Local energies of the spin-½ XX bond-alternating chain

Each cell n ∈ ℤ has spins aₙ and bₙ of length ½ (ħ = 1), and

H = Σₙ [aˣₙbˣₙ + aʸₙbʸₙ + 0.5 (bˣₙaˣₙ₊₁ + bʸₙaʸₙ₊₁)].

Bound the ground-state energy per cell, e, by Barta's inequality with Jastrow functions.

Bounds are rounded outwards (lower ones down, upper ones and ⟨H⟩ up), but a fraction's decimal after ≈ is rounded to the nearest. Gaps come from the printed bounds.

Turning every aₙ by π about z leaves no positive off-diagonal element. The ground state is then nonnegative, so for any ψ > 0, e is an average of the local energy Hψ/ψ per cell over configurations, and at least its minimum. A pattern lists the sites in the order a₁, b₁, a₂, … and repeats.

For ψ = 1 the local energy is 0 on ↑↑, −0.75 on ↑↓, −0.375 on ↑↑↑↓, −0.25 on ↑↑↓↓, −0.5 on ↑↓↓↑ and −7/12 on ↑↓↑↓↓↑, and a search of all patterns finds nothing lower than −0.75.

For ψ = Πₙ u^(2 aᶻₙbᶻₙ) v^(2 bᶻₙaᶻₙ₊₁), lowering aᶻₙ and raising bᶻₙ multiplies ψ by v^(−2bᶻₙ₋₁ + 2aᶻₙ₊₁); lowering bᶻₙ and raising aᶻₙ₊₁, by u^(−2aᶻₙ + 2bᶻₙ₊₁) (with the values before the move).

pattern | local energy | at u = 2/3, v = 15/16
↑↑ | 0 | 0.0000
↑↓ | −0.5v² − 0.25u² | −0.5506
↑↑↑↓ | −0.375 | −0.3750
↑↑↓↓ | −0.25u⁻² | −0.5625
↑↓↓↑ | −0.5v⁻² | −0.5689
↑↓↑↓↓↑ | −1/3 − (1/6)v⁻² − (1/12)u² | −0.5600

Each piece of the local energy depends on at most four consecutive spins, so a configuration is a path through overlapping words, and the lowest is a cycle. The table shows a few, including the lowest from a search of them all, the pattern ↑↓↓↑, so e ≥ −128/225 ≈ −0.5689.

A matrix-product state of bond dimension 32 gives e ≤ −0.5317. Each row below optimizes one factor for every product of z components of its type and of even degree. Distances count places in the order above. The factors printed above were simplified, so a row of the same type can do better. A gap is the distance to −0.5317 as a fraction of |e| ≈ 0.5317.

products | factors | e ≥ | gap | some lowest patterns | ⟨H⟩ in ψ | time
pairs, distance ≤ 1 | 2 | −0.560 | 5.3% | ↑↓, ↓↑, ↑↑↓↓ | −0.457 | 0.01 s
pairs, distance ≤ 2 | 4 | −0.560 | 5.3% | ↑↓, ↓↑, ↑↑↓↓ | −0.450 | 0.01 s
pairs, distance ≤ 3 | 6 | −0.542 | 1.9% | ↑↓, ↓↑, ↑↑↓↓ | −0.488 | 0.02 s
pairs, distance ≤ 4 | 8 | −0.542 | 1.9% | ↑↓, ↓↑, ↑↑↓↓ | −0.488 | 0.03 s
pairs, distance ≤ 5 | 10 | −0.5418 | 1.9% | ↑↓, ↓↑, ↑↑↓↓ | −0.489 | 0.05 s
pairs, distance ≤ 6 | 12 | −0.5418 | 1.9% | ↑↓, ↓↑, ↑↑↓↓ | not computed | 0.2 s
degree ≤ 4, distance ≤ 3 | 8 | −0.5387 | 1.3% | ↑↓, ↓↑, ↑↓↓↑ | −0.459 | 0.04 s
degree ≤ 4, distance ≤ 4 | 16 | −0.5387 | 1.3% | ↑↓, ↓↑, ↑↓↓↑ | −0.455 | 0.1 s

So local energies and that state give −0.5387 ≤ e ≤ −0.5317. The lower bound comes from the optimized factors of the row “degree ≤ 4, distance ≤ 3”, by a separate certificate that is not printed. For comparison, locally translation-invariant density matrices on eight spins give e ≥ −0.5340 (0.2 s), a gap of 0.0023, which is 3.0 times narrower than the 0.0070 of local energies. Altogether, with those density matrices, −0.5340 ≤ e ≤ −0.5317.